Stability against breakup of charges (−1, −1, +3, −1, −1) of masses (3, 3, 2, 1.5, 1) in a plane

Five point charges move in a continuous plane, with H = Σ pᵢ²/2mᵢ + Σᵢ<ⱼ qᵢqⱼ/rᵢⱼ and ħ = 1. Particles 1 to 5 have charges −1, −1, +3, −1, −1 and masses 3, 3, 2, 1.5, 1. E is the bottom of the spectrum, at zero total momentum, with identical particles symmetric in space. Labels such as 13 name groups of particles. Is there a bound state, and by how much?

All bounds are rounded outwards (lower ones down, upper ones up). Percentages come from the printed numbers and, except the first trial function's, are rounded down.

By the HVZ theorem the continuum starts at the lowest breakup into two fragments. A trial energy proves binding only against lower bounds on those. A fragment with no attraction counts as 0, and a pair with attraction −g/r and ν = 1/mᵢ + 1/mⱼ has −2g²/ν. Triples are bounded below by a verified local energy (Barta) or by their pairs, and quadruples by a splitting into triples. Upper bounds come from Gaussians or from their own breakups. Rounded outwards:
13, 23: g = 3, ν = 5/6, energy −21.6
34: g = 3, ν = 7/6, energy [−15.429, −15.428]
35: g = 3, ν = 1.5, energy −12
123: [−37.063, −36.967], at least 71% below its pair 13
134, 234: [−31.498, −31.406], at least 45% below its pair 13
135, 235: [−28.804, −28.683], at least 32% below its pair 13
345: [−22.909, −22.839], at least 48% below its pair 34
1234: [−42.713, −41.255]
1235: [−40.677, −39.601]
1345, 2345: [−35.381, −34.465]

The breakups, up to symmetry, are:
fragments | their charges | energy
1234 + 5 | 0, −1 | [−42.713, −41.255]
1235 + 4 | 0, −1 | [−40.677, −39.601]
123 + 45 | +1, −2 | [−37.063, −36.967]
1345 + 2 | 0, −1 | [−35.381, −34.465]
134 + 25 | +1, −2 | [−31.498, −31.406]
135 + 24 | +1, −2 | [−28.804, −28.683]
345 + 12 | +1, −2 | [−22.909, −22.839]
145 + 23 | −3, +2 | −21.6
125 + 34 | −3, +2 | [−15.429, −15.428]
124 + 35 | −3, +2 | −12
1245 + 3 | −4, +3 | 0
The lowest is 1234 + 5.

A first trial function is exp(−Σ aᵢⱼrᵢⱼ²), with a₁₃ = a₂₃ = 15, a₃₄ = 2.1, a₃₅ = 0.042 and the rest zero. Its kinetic energy is Σaν ≈ (2 × 15 × 5/6 + 2.1 × 7/6 + 0.042 × 1.5) ≈ 27.5. Each ⟨1/r⟩ is √(2π/Ω), where Ω is the pair's resistance in a network of conductances aᵢⱼ: Ω₁₂ = 0.1333, Ω₁₃ = Ω₂₃ = 0.06667, Ω₁₄ = Ω₂₄ = 0.5429, Ω₁₅ = Ω₂₅ = 23.88, Ω₃₄ = 0.4762, Ω₃₅ = 23.81, Ω₄₅ = 24.29. The potential energy is 6.866 − 6 × 9.708 + 2 × 3.402 + 2 × 0.5129 − 3 × 3.632 − 3 × 0.5137 + 0.5086 ≈ −55.5. The total, about −28.0, is 34% short of −42.713.

Sums of such Gaussians, symmetrized and with every aᵢⱼ locally optimized as a random search adds terms, under a growing cap on their widths, give in ball arithmetic the upper bounds U. Margins are relative, and rounded down.
Gaussians | U | margin below −42.713 | below −41.255 (no proof) | seconds
1 | −32.4 | −24.2% | −21.5% | 0.07
4 | −38.4 | −10.1% | −6.93% | 0.3
12 | −40.8 | −4.48% | −1.11% | 0.8
35 | −41.227 | −3.48% | −0.0679% | 1.8
100 | −41.351 | −3.19% | 0.232% | 4.5
300 | −41.378 | −3.13% | 0.298% | 22

The best U is 0.12 below the fragments' own upper bound, but two upper bounds prove nothing. Binding stays unproved until 1234 + 5 can be shown to lie above −41.378. A separate splitting of H into triples gives E ≥ −44.54, so the binding energy is at most 3.29.

In the last trial state (⟨1/r⟩ is rounded so as to raise the energy, and ⟨r⟩ is uncertified):
pairs | qᵢqⱼ | ⟨1/r⟩ | ⟨r⟩ | ⟨r⟩ of the pair alone
12 | +1 | 7.8497 | 0.211 | –
13, 23 | −3 | 13.036 | 0.158 | 0.139
14, 24 | +1 | 5.0861 | 0.349 | –
15, 25 | +1 | 1.8666 | 1.29 | –
34 | −3 | 7.0718 | 0.314 | 0.194
35 | −3 | 2.1971 | 1.28 | 0.250
45 | +1 | 1.5136 | 1.36 | –